Two electrons and a fixed charge of −2 in a trap, lowest ¹Pᵉ state: a moment bootstrap for the energy, and which identities to add

Electrons 1 and 2 move around a fixed centre of charge −2. Their distances from it are a and b, and from each other u, and ∇ acts on the coordinates of both. A harmonic trap of frequency 1.5 pulls both towards the centre. E is the lowest level with orbital angular momentum 1 and even parity whose spatial wave function is symmetric in 1 and 2. In atomic units
  H = −∇²/2 + V, with V = 2/a + 2/b + 1/u + 9a²/8 + 9b²/8.
A large variational calculation gives E ≈ 14.27259 (computed). The task is to prove a lower bound without a basis set.

Use Hylleraas's coordinates s = a + b, t = a − b and u. Let p = ab, and let c = (a² + b² − u²)/(2ab) be the cosine of the angle at the centre. So V = 1/u + 2s/p + 9s²/16 + 9t²/16, and the configurations are |t| ≤ u ≤ s. The Cartesian coordinates x₁, y₁, x₂, y₂ are measured from the centre. The lowest state with angular momentum 0 about the z axis is unique and has no nodes beyond those that its symmetry forces, so it is χ times a function of s, t and u that is even in t, where χ = (x₁y₂ − y₁x₂)st. As ∇²χ = 0, ∇²(χf) = χΔf, where Δf = ∇²f + 2∇χ·∇f/χ. Then
  |∇s|² = 2, |∇t|² = 2, |∇u|² = 2, ∇s·∇t = 0, ∇s·∇u = s(1 − c)/u, ∇t·∇u = t(1 + c)/u, Δs = 4/s + 4s/p, Δt = 4/t − 4t/p, Δu = 12/u.

Let ψ be the lowest state, ⟨X⟩ the mean of X with weight |ψ|², and g = ∇ ln(ψ/χ). For any function f, ⟨f(H − E)⟩ = 0, which after integrating by parts reads
  ⟨f|g|²/2 + f(V − E) − Δf/4⟩ = 0.
For any vector field Y, integrating by parts gives
  ⟨Y·g + div Y/2⟩ = 0,
where div includes the weight |χ|², so that div(h∇v) = ∇h·∇v + hΔv. Here Y and ∇f must stay bounded near the charges, have no jumps, and grow at most like a power, so that no boundary term is left. The bootstrap keeps a few of these identities, forgets that they come from a wave function, and allows any probability distribution of the configuration and of g that satisfies them. The bound is the lowest energy of any allowed distribution. An identity that this distribution already satisfies can't improve it alone. One that it violates may not either, if other distributions tie with it. To prove a bound, add the identities with multipliers, so that f and Y become sums, and κ multiplies the virial theorem, ⟨|g|²/2 − V′/2⟩ = 0, where V′ is the derivative of V with respect to a dilation, which multiplies each term by its degree in length. Completing the square in g gives
  ⟨f(V − E) − κV′/2 − Δf/4 + div Y/2 − |Y|²/(2(f + κ))⟩ ≤ 0, provided that f ≥ 0 and f + κ ≥ 0.
So if the function in these brackets is nowhere negative with E₀ in place of E, then (E − E₀)⟨f⟩ ≥ 0, and E ≥ E₀. “Proved” means that this was verified rigorously for all configurations by Bernstein subdivision. Proved bounds are rounded down, and the gaps and their percentages come from the bounds and E as printed. Limits are for ε → 0⁺, and a vanishing probability can still add to a mean that is large there. The distributions are rounded, so they meet even the kept identities only to within about 3% of their terms.

Each round scans a list of 25 simple identities for single additions, taking each f with its matching Y. It also looks for groups, by adding all the identities up to some degree and, if they gain, dropping the least useful in turn. It sets aside additions that gain too little, are numerically doubtful, or would bring more than 8 new identities or 20 in all. Of the rest it keeps the one with the largest estimate of ln(old gap/new gap)/(n + 1), even if another has a better bound. Here n is the number of identities added, and the gap is to the computed E. Any other additions shown are picked afterwards, and only if their bounds are worse and don't nearly tie. The tests on the distributions also come afterwards, and play no part in the choice.

Start with (1) and (2):
  (1) f = 1: ⟨|g|²⟩/2 + ⟨1/u⟩ + 2⟨s/p⟩ + 9⟨s²⟩/16 + 9⟨t²⟩/16 − E = 0.
  (2) Y = ∇s: ⟨∇s·g⟩ + 2⟨1/s⟩ + 2⟨s/p⟩ = 0.
With f = 1 and Y = 1.7∇s, E ≥ 10.8 is proved, which leaves a gap of 3.5 to the computed E.
The allowed distribution with the lowest energy is about this one (computed), which no wave function has:
  probability 1 at s = 2.86, t = 0, u = 2.86 (in line on opposite sides of the centre), with g = −1.7∇s

Round 1. Some of the candidate identities, tested on this distribution with E = 10.8:
  (3) Y = u∇s: ⟨u∇s·g⟩ + ⟨s(1 − c)/u⟩/2 + 2⟨u/s⟩ + 2⟨su/p⟩ = 0.
    Here the left side is −9.72 + 1.00 + 2.00 + 8.00 ≈ 1.28.
  (4) Y = u∇u: ⟨u∇u·g⟩ + 7 = 0.
    Here the left side is −9.72 + 7.00 ≈ −2.72.
  (5) Y = ∇u: ⟨∇u·g⟩ + 6⟨1/u⟩ = 0.
    Here the left side is −3.40 + 2.10 ≈ −1.30.
  (6) Y = t∇t: ⟨t∇t·g⟩ + 3 − 2⟨t²/p⟩ = 0.
    Here the left side is 0 + 3.00 + 0 ≈ 3.00.
  (7) f = s: ⟨s|g|²⟩/2 − ⟨1/s⟩ + ⟨s/u⟩ − ⟨s/p⟩ + 2⟨s²/p⟩ + 9⟨s³⟩/16 + 9⟨st²⟩/16 − E⟨s⟩ = 0.
    Here the left side is 8.3 − 0.3 + 1.0 − 1.4 + 8.0 + 13.2 + 0 − 30.9 ≈ −2.1.
  (8) Y = s∇s: ⟨s∇s·g⟩ + 3 + 2⟨s²/p⟩ = 0.
    Here the left side is −9.72 + 3.00 + 8.00 ≈ 1.28.
  (9) Y = s∇u: ⟨s∇u·g⟩ + ⟨s(13 − c)/u⟩/2 = 0.
    Here the left side is −9.72 + 7.00 ≈ −2.72.
Adding identities to those kept so far would give (computed):
  (3): E ≥ 11.14
  (4): E ≥ 10.87
  (5), (6), (7) and (8): E ≥ 14.20
  (9): no gain (meaning under about 1% of what is left to gain)
Keep (5), (6), (7) and (8). Leaving one of them out would give, for example (computed):
  (5), (6) and (8) alone: E ≥ 13.90
With f = 1 + 0.033s and Y = (0.93s − 0.732)∇s + 0.915t∇t − 0.1∇u, E ≥ 14.197 is proved, which leaves a gap of 0.076.
The allowed distribution with the lowest energy is about this one (computed), which no wave function has:
  probability 0.81 at s = 3.35, t = 1.24, u = 2.31 (78° apart as seen from the centre), with g = −2.15∇s − 1.02∇t + 0.09∇u
  probability 0.19 at s = 1.9, t = 0, u = 1.9 (in line on opposite sides of the centre), with g = −0.974∇s + 0.094∇u

Round 2. Some of the candidate identities, tested on this distribution with E = 14.197:
  (10) The virial theorem, from ⟨[H, G]⟩ = 0 for the generator G of dilations: ⟨|g|²⟩/2 + ⟨1/u⟩/2 + ⟨s/p⟩ − 9⟨s²⟩/16 − 9⟨t²⟩/16 = 0.
    Here the left side is 4.51 + 0.23 + 1.52 − 5.50 − 0.70 ≈ 0.06.
  (11) Y = tu∇t: ⟨tu∇t·g⟩ + ⟨t²(1 + c)/u⟩/2 + 3⟨u⟩ − 2⟨t²u/p⟩ = 0.
    Here the left side is −4.60 + 0.33 + 6.70 − 2.38 ≈ 0.05.
  (9) as above.
    Here the left side is −8.59 + 8.84 ≈ 0.25.
  (12) Y = s²∇s: ⟨s²∇s·g⟩ + 4⟨s⟩ + 2⟨s³/p⟩ = 0.
    Here the left side is −39.4 + 12.3 + 28.0 ≈ 0.9.
  (13) f = u: ⟨u|g|²⟩/2 − 3⟨1/u⟩ + 1 + 2⟨su/p⟩ + 9⟨s²u⟩/16 + 9⟨t²u⟩/16 − E⟨u⟩ = 0.
    Here the left side is 10.4 − 1.4 + 1.0 + 6.7 + 12.5 + 1.6 − 31.7 ≈ −0.9.
  (3) as above.
    Here the left side is −8.49 + 0.65 + 1.50 + 6.70 ≈ 0.36.
Adding identities to those kept so far would give (computed):
  (10): no gain
  (11): no gain
  (9): E ≥ 14.202
  (12): E ≥ 14.230
  (3) and (13): E ≥ 14.205
Keep (12). With f = 1 + 0.075s and Y = (−0.694 + 0.86s + 0.046s²)∇s + 1.03t∇t − 0.11∇u, E ≥ 14.229 is proved, which leaves a gap of 0.044.
The allowed distribution with the lowest energy is about this one (computed), which no wave function has:
  probability 0.831 at s = 3.06, t = 1.17, u = 2.28 (88° apart as seen from the centre), with g = −1.93∇s − 0.98∇t + 0.089∇u
  probability 0.089 at s = 4.5, t = 0, u = 2.2 (59° apart as seen from the centre), with g = −3.07∇s + 0.082∇u
  probability 0.08 at s = 1.7, t = 0, u = 1.7 (in line on opposite sides of the centre), with g = −0.799∇s + 0.098∇u

Round 3. Some of the candidate identities, tested on this distribution with E = 14.229:
  (4) as above.
    Here the left side is −6.10 + 7.00 ≈ 0.90.
  (10) as above.
    Here the left side is 4.53 + 0.23 + 1.54 − 5.52 − 0.64 ≈ 0.14.
  (9) as above.
    Here the left side is −8.52 + 8.92 ≈ 0.40.
  (13) as above.
    Here the left side is 10.3 − 1.4 + 1.0 + 6.8 + 12.4 + 1.5 − 31.7 ≈ −1.1.
  (3) as above.
    Here the left side is −8.47 + 0.66 + 1.49 + 6.79 ≈ 0.47.
Adding identities to those kept so far would give (computed):
  (4): E ≥ 14.242
  (10): E ≥ 14.231
  (9): E ≥ 14.234
  (3) and (13): E ≥ 14.235
Keep (4). With f = 1 + 0.082s and Y = (−0.6895 + 0.86s + 0.05s²)∇s + 1.046t∇t + (0.02u − 0.156)∇u, E ≥ 14.24 is proved, which leaves a gap of 0.033.
The allowed distribution with the lowest energy is about this one (computed), which no wave function has:
  probability 0.858 at s = 3.08, t = 1.13, u = 2.13 (78° apart as seen from the centre), with g = −1.94∇s − 0.944∇t + 0.091∇u
  probability 0.061 at s = 1.5, t = 0, u = 1.4 (138° apart as seen from the centre), with g = −0.635∇s + 0.11∇u
  probability 0.05 at s = 5, t = 0, u = 5 (in line on opposite sides of the centre), with g = −3.45∇s + 0.04∇u
  probability 0.031 at s = 3.1, t = 1.3, u = 3.1 (in line on opposite sides of the centre), with g = −1.96∇s − 1.08∇t + 0.075∇u

Round 4. Some of the candidate identities, tested on this distribution with E = 14.24:
  (3) as above.
    Here the left side is −9.06 + 0.63 + 1.46 + 6.64 ≈ −0.33.
  (14) Y = s²∇u: ⟨s²∇u·g⟩ + ⟨s²(7 − c)/u⟩ = 0.
    Here the left side is −31.3 + 29.5 ≈ −1.8.
  (9) as above.
    Here the left side is −9.16 + 8.95 ≈ −0.21.
  (15) Y = u²∇u: ⟨u²∇u·g⟩ + 8⟨u⟩ = 0.
    Here the left side is −20.1 + 18.1 ≈ −2.0.
  (16) f = t²: ⟨t²|g|²⟩/2 − 3 + ⟨t²/u⟩ + 2⟨t²/p⟩ + 2⟨st²/p⟩ + 9⟨s²t²⟩/16 + 9⟨t⁴⟩/16 − E⟨t²⟩ = 0.
    Here the left side is 5.1 − 3.0 + 0.5 + 1.1 + 3.5 + 6.1 + 0.8 − 16.3 ≈ −2.2.
  (17) Y = t²∇s: ⟨t²∇s·g⟩ + 2⟨t²/s⟩ + 2⟨st²/p⟩ = 0.
    Here the left side is −4.33 + 0.75 + 3.45 ≈ −0.13.
  (18) Y = su∇s: ⟨su∇s·g⟩ + ⟨s²(1 − c)/u⟩/2 + 3⟨u⟩ + 2⟨s²u/p⟩ = 0.
    Here the left side is −31.0 + 1.9 + 6.8 + 20.5 ≈ −1.8.
  (19) Y = st∇t: ⟨st∇t·g⟩ + 3⟨s⟩ − 2⟨st²/p⟩ = 0.
    Here the left side is −5.73 + 9.24 − 3.45 ≈ 0.06.
  (20) f = s²: ⟨s²|g|²⟩/2 − 3 + ⟨s²/u⟩ − 2⟨s²/p⟩ + 2⟨s³/p⟩ + 9⟨s⁴⟩/16 + 9⟨s²t²⟩/16 − E⟨s²⟩ = 0.
    Here the left side is 52 − 3 + 4 − 9 + 28 + 63 + 6 − 140 ≈ 1.
  (10) as above.
    Here the left side is 4.52 + 0.23 + 1.54 − 5.53 − 0.65 ≈ 0.11.
Adding identities to those kept so far would give (computed):
  (3): E ≥ 14.242
  (14): no gain
  (9), (10), (15), (16), (17), (18), (19) and (20): E ≥ 14.261
  (10): E ≥ 14.243
Keep (9), (10), (15), (16), (17), (18), (19) and (20). Leaving one of them out would give, for example (computed):
  (9), (15), (16), (17), (18), (19) and (20) alone: E ≥ 14.254
  (9), (10), (15), (16), (17), (18) and (19) alone: E ≥ 14.250
With f = 1 + 2.3562s + 0.04s² − 0.036t², Y = (0.166 − 0.81s + 2.07s² + 0.06su − 0.14t²)∇s + (1.659t + 1.8st)∇t + (−0.183 − 0.36s + 0.28u − 0.03u²)∇u and κ = 0.5, E ≥ 14.2605 is proved, which leaves a gap of 0.012.
One more round was tried, but did not end in a better proved bound.

With 16 identities, the gap is 0.35% of the first one.